The spectral gap from a supersymmetric partner

(a) On the line let W = 3x³ + (1/4)x|x| − x/4 and H₋ = −d²/dx² + W² − W′. Bound the gap Δ above its ground state.
(b) As in (a), with W = 3x³ + (1/4)x|x| − 2x.
(c) As in (a), with W = 3x³ + (1/4)x|x| − 3x.

Bounds are rounded outwards (lower ones down, upper ones up). Percentages come from the rounded numbers as printed.

(a) With Q = d/dx + W, H₋ = Q†Q annihilates the normalizable exp(−∫W). QQ† has the same spectrum without that zero, so Δ is the lowest level of H = QQ† = −d²/dx² + V, with V = W² + W′. V and its ground state are even, so only x > 0 is written. For x > 0, V = 9x⁶ + 3x⁵/2 − 23x⁴/16 − x³/8 + 145x²/16 + x/2 − 1/4.

The Bakry–Émery bound Δ ≥ inf 2W′ says nothing, as 2W′ = 18x² + x − 1/2 gets down to about −0.50.

For real w(x), integrating ‖ψ′ + wψ‖² by parts gives H = A†A + U, with A = d/dx + w and U = V + w′ − w² (w(0) = 0 leaves no boundary term). As A†A ≥ 0, Δ ≥ inf U, and a number lies under U if the difference can be written with no negative term.

With w = ax, U = 9x⁶ + 3x⁵/2 − 23x⁴/16 − x³/8 + (145/16 − a²)x² + x/2 + a − 1/4, and inf U is largest near a = 3.21. For w = 13x/4,
  w′ = 13/4 and w² = 169x²/16
  U = 9x⁶ + 3x⁵/2 − 23x⁴/16 − x³/8 − 3x²/2 + x/2 + 3
  U − 35/12 = (x − 1/2)²(9x⁴ + 61x³/6 + 6x² + 10x/3 + 1/3) + x⁵/3 + 23x⁴/48 ≥ 0
so Δ ≥ 35/12 > 2.916.

With w = bx³ + ax, U = (9 − b²)x⁶ + 3x⁵/2 − (2ab + 23/16)x⁴ − x³/8 + (−a² + 3b + 145/16)x² + x/2 + a − 1/4, and inf U is largest near a = 3.34 and b = 0.849. For w = 3x³/4 + 10x/3,
  w′ = 9x²/4 + 10/3 and w² = 9x⁶/16 + 5x⁴ + 100x²/9
  U = 135x⁶/16 + 3x⁵/2 − 103x⁴/16 − x³/8 + 29x²/144 + x/2 + 37/12
  U − 37/12 = x²(x − 3/5)²(135x²/16 + 93x/8 + 179/40) + (53/50)x(x − 2/3)² + 67x²/18000 + 13x/450 ≥ 0
so Δ ≥ 37/12 > 3.083.

With w = kx³ + bx² + ax, U = (9 − k²)x⁶ + (3/2 − 2bk)x⁵ − (2ak + b² + 23/16)x⁴ − (2ab + 1/8)x³ + (−a² + 3k + 145/16)x² + (2b + 1/2)x + a − 1/4, and inf U is largest near a = 3.52, b = −0.710 and k = 1.77. For w = 13x³/8 − 5x²/8 + 7x/2,
  w′ = 39x²/8 − 5x/4 + 7/2 and w² = 169x⁶/64 − 65x⁵/32 + 753x⁴/64 − 35x³/8 + 49x²/4
  U = 407x⁶/64 + 113x⁵/32 − 845x⁴/64 + 17x³/4 + 27x²/16 − 3x/4 + 13/4
  U − 3079/972 = (x − 2/3)²[(x − 1/5)²(407x²/64 + 3493x/240 + 125/27) + 4979x²/5400 + 3719x/27000] + 5x³/216 ≥ 0
so Δ ≥ 3079/972 > 3.167.

No orthogonality is needed for an upper bound on the partner. The state ψ = e^(−a²x²/2) has ⟨xⁿ⁺²⟩/⟨xⁿ⟩ = (n + 1)/(2a²) and ⟨x⟩ = 1/(√π·a), and kinetic energy a²/2. So ⟨H⟩ = a²/2 + 135/(8a⁶) + 3/(√π·a⁵) − 69/(64a⁴) − 1/(8√π·a³) + 145/(32a²) + 1/(2√π·a) − 1/4, which has a minimum near a = 2.00, and a = 2 gives Δ ≤ 2 + 135/512 + 3/(32√π) − 69/1024 − 1/(64√π) + 145/128 + 1/(4√π) − 1/4 < 3.265.

So 3.167 ≤ Δ ≤ 3.265, a gap of 3.0% of Δ itself. Numerically (uncertified) Δ ≈ 3.2302. On the same scale the lower bounds 2.916, 3.083 and 3.167 miss it by 9.7%, 4.6% and 2.0%, and the upper by 1.1%.

(b) For x > 0, V = 9x⁶ + 3x⁵/2 − 191x⁴/16 − x³ + 13x² + x/2 − 2.

The Bakry–Émery bound Δ ≥ inf 2W′ says nothing, as 2W′ = 18x² + x − 4 gets down to about −4.0.

With w = ax, U = 9x⁶ + 3x⁵/2 − 191x⁴/16 − x³ + (13 − a²)x² + x/2 + a − 2, and inf U is largest near a = 3.10. For w = 49x/16,
  w′ = 49/16 and w² = 2401x²/256
  U = 9x⁶ + 3x⁵/2 − 191x⁴/16 − x³ + 927x²/256 + x/2 + 17/16
  U − 26/25 = (x − 4/5)²(9x⁴ + 159x³/10 + 3097x²/400 + 445x/512 + 9/256) + 21943x³/64000 + 1709x²/80000 ≥ 0
so Δ ≥ 26/25 = 1.04.

With w = bx² + ax, U = 9x⁶ + 3x⁵/2 − (b² + 191/16)x⁴ − (2ab + 1)x³ + (13 − a²)x² + (2b + 1/2)x + a − 2, and inf U is largest near a = 3.27 and b = −0.539. For w = 13x/4 − 9x²/16,
  w′ = 13/4 − 9x/8 and w² = 81x⁴/256 − 117x³/32 + 169x²/16
  U = 9x⁶ + 3x⁵/2 − 3137x⁴/256 + 85x³/32 + 39x²/16 − 5x/8 + 5/4
  U − 6/5 = (x − 2/3)²[(x − 1/6)²(9x² + 81x/8 + 81/20) + 51x³/8 + 1051x²/1280] + 17x³/320 + 119x²/960 ≥ 0
so Δ ≥ 6/5 = 1.2.

The state ψ = e^(−a²x²/2) has ⟨xⁿ⁺²⟩/⟨xⁿ⟩ = (n + 1)/(2a²) and ⟨x⟩ = 1/(√π·a), and kinetic energy a²/2. So ⟨H⟩ = a²/2 + 135/(8a⁶) + 3/(√π·a⁵) − 573/(64a⁴) − 1/(√π·a³) + 13/(2a²) + 1/(2√π·a) − 2, which has a minimum near a = 1.86, and a = 15/8 gives Δ ≤ 225/128 + 32768/84375 + 32768/(253125√π) − 12224/16875 − 512/(3375√π) + 416/225 + 4/(15√π) − 2 < 1.409.

So 1.200 ≤ Δ ≤ 1.409, a gap of 15% of Δ itself. Numerically (uncertified) Δ ≈ 1.3882. On the same scale the lower bounds 1.040 and 1.200 miss it by 25% and 14%, and the upper by 1.5%.

(c) For x > 0, V = 9x⁶ + 3x⁵/2 − 287x⁴/16 − 3x³/2 + 18x² + x/2 − 3.

The Bakry–Émery bound Δ ≥ inf 2W′ says nothing, as 2W′ = 18x² + x − 6 gets down to about −6.0.

With w = bx² + ax, U = 9x⁶ + 3x⁵/2 − (b² + 287/16)x⁴ − (2ab + 3/2)x³ + (18 − a²)x² + (2b + 1/2)x + a − 3, and inf U is largest near a = 3.74 and b = −1.22. For w = 59x/16 − 9x²/8,
  w′ = 59/16 − 9x/4 and w² = 81x⁴/64 − 531x³/64 + 3481x²/256
  U = 9x⁶ + 3x⁵/2 − 1229x⁴/64 + 435x³/64 + 1127x²/256 − 7x/4 + 11/16
  U − 13/25 = (x − 1/6)²[(x − 5/6)²(9x² + 39x/2 + 275/64) + 4(x − 1093/1536)² + 3823/65536] + (1/16)(x − 23/36)² + 79/64800 ≥ 0
so Δ ≥ 13/25 = 0.52.

The state ψ = e^(−a²x²/2) has ⟨xⁿ⁺²⟩/⟨xⁿ⟩ = (n + 1)/(2a²) and ⟨x⟩ = 1/(√π·a), and kinetic energy a²/2. So ⟨H⟩ = a²/2 + 135/(8a⁶) + 3/(√π·a⁵) − 861/(64a⁴) − 3/(2√π·a³) + 9/a² + 1/(2√π·a) − 3, which has a minimum near a = 1.84, and a = 15/8 gives Δ ≤ 225/128 + 32768/84375 + 32768/(253125√π) − 18368/16875 − 256/(1125√π) + 64/25 + 4/(15√π) − 3 < 0.713.

So 0.520 ≤ Δ ≤ 0.713, a gap of 28% of Δ itself. Numerically (uncertified) Δ ≈ 0.6993. On the same scale the lower bound misses it by 26%, and the upper by 2.0%.